The magnetization curve of the spin-(½, ½, 1, ½, ½) Heisenberg chain of bow ties

Each cell n ∈ ℤ has spins aₙ, bₙ, cₙ, dₙ and fₙ of lengths ½, ½, 1, ½ and ½ (ħ = 1), and

H = H₀ − h Sᶻ_total, with H₀ = Σₙ [aₙ·cₙ + bₙ·cₙ + cₙ·dₙ + cₙ·fₙ + 0.5 (aₙ·bₙ + dₙ·fₙ) + 2 (dₙ·aₙ₊₁ + fₙ·bₙ₊₁)].

Bound M, the ground state's Sᶻ per cell, for h ≥ 0.

Bounds on energies, M and h are rounded outwards (lower ones down, upper ones up). Widths come from the printed bounds.

Let e(h) be the ground-state energy per cell. At h = 2.8, the translates of

K = a₂·c₂ + b₂·c₂ + c₁·d₁ + c₁·f₁ + 0.5 a₂·b₂ + 0.5 d₁·f₁ + 2 d₁·a₂ + 2 f₁·b₂ − 2.8 aᶻ₂ − 2.8 bᶻ₂ − 1.4 cᶻ₁ − 1.4 cᶻ₂ − 2.8 dᶻ₁ − 2.8 fᶻ₁

add up to H. The lowest sectors of K begin at −5.183 for total Sᶻ = 0 (36 states), −6.072 for 1 (30), −6.604 for 2 (17) and −6.094 for 3 (6). So e(2.8) ≥ −6.604.

Below, L ≤ e comes in the same way from clusters of up to ten spins, with optimized weights. These are separate certificates, which are not printed, and L(2.8) = −6.318 improves on the bound from K. A matrix-product state with ⟨H₀⟩ ≤ ε and magnetization m (both rounded safely) gives e ≤ U = ε − hm, rounded up. Reversing all spins shows that M ≥ 0 for h > 0. A ground state at h is a trial state at h′, so (h′ − h)M ≤ U(h) − L(h′), and the best h′ on each side gives the last column. A cluster certificate proves M = 3 for h > 4.001.

h | ε | m | U | L | proved M
0 | −4.389 | 0 | −4.389 | −4.52 | within ±0.31
0.4 | −4.3434 | 0.1471 | −4.4022 | −4.53 | 0 to 0.54
0.8 | −4.1921 | 0.3994 | −4.5116 | −4.631 | 0 to 0.76
1.2 | −3.9338 | 0.6578 | −4.7231 | −4.828 | 0.24 to 0.97
1.6 | −3.5011 | 0.961 | −5.0387 | −5.115 | 0.52 to 1.07
2 | −3.4385 | 1 | −5.4385 | −5.498 | 0.80 to 1.10
2.4 | −3.4385 | 1 | −5.8385 | −5.896 | 0.90 to 1.20
2.8 | −2.6219 | 1.3005 | −6.2633 | −6.318 | 0.95 to 1.73
3.2 | −0.9578 | 1.8567 | −6.8992 | −6.952 | 1.45 to 2.17
3.6 | 0.53 | 2.2936 | −7.7269 | −7.765 | 1.93 to 2.56
4 | 3.25001 | 3 | −8.74999 | −8.75001 | 2.46 to 3
4.4 | 3.25 | 3 | −9.95 | −9.95 | 3

The trial states stay at m ≈ 1 (1/3 of saturation) from h = 2 to 2.4, but with U − L up to 0.0595 there, M is held only loosely. The trial state at h = 2 has, averaged over n, ⟨aᶻₙ⟩ = 0.051, ⟨bᶻₙ⟩ = 0.051, ⟨cᶻₙ⟩ = 0.795, ⟨dᶻₙ⟩ = 0.051, ⟨fᶻₙ⟩ = 0.051, ⟨aₙ·cₙ⟩ = −0.233, ⟨bₙ·cₙ⟩ = −0.233, ⟨cₙ·dₙ⟩ = −0.233, ⟨cₙ·fₙ⟩ = −0.233, ⟨aₙ·bₙ⟩ = 0.024, ⟨dₙ·fₙ⟩ = 0.024, ⟨dₙ·aₙ₊₁⟩ = −0.633 and ⟨fₙ·bₙ₊₁⟩ = −0.633.

At h = 2.4, the rows 1.6 and 2.8 give (−5.115 + 5.8385)/0.8 ≤ M ≤ (−5.8385 + 6.318)/0.4. That interval depends on the cluster (a run of sites in the order a₁, b₁, c₁, d₁, f₁, a₂, …) as follows.

best of up to three clusters of each length, by the sum of both L | L(1.6) | L(2.8) | M(2.4) | width, as a part of saturation | time
c₁…c₂ | −5.206 | −6.604 | 0.79 to 1.92 | 38% | 0.05 s
a₁…b₂ | −5.432 | −6.443 | 0.50 to 1.52 | 34% | 0.1 s
a₁…c₂ | −5.15 | −6.405 | 0.86 to 1.42 | 19% | 0.4 s
a₁…d₂ | −5.147 | −6.397 | 0.86 to 1.40 | 18% | 0.7 s
first table (up to 10 spins) | −5.115 | −6.318 | 0.90 to 1.20 | 10% | 1 s

The rounded table can't prove an exactly flat plateau, but it limits how wide one can be. A state of magnetization M has ⟨H₀⟩ ≥ L + hM for every row of the first table. To be a ground state it must lie at or below every trial energy, which is possible only between the fields listed here for chosen values of M.

M | ⟨H₀⟩ ≥ | lowest h | highest h
0 | −4.52 | 0 | (−4.1921 + 4.52)/0.3994 ≤ 0.83
1 | −3.496 | (−3.496 + 3.9338)/(1 − 0.6578) ≥ 1.27 | (−2.6219 + 3.496)/(1.3005 − 1) ≤ 2.91
2 | −0.552 | (−0.552 + 2.6219)/(2 − 1.3005) ≥ 2.95 | (0.53 + 0.552)/(2.2936 − 2) ≤ 3.69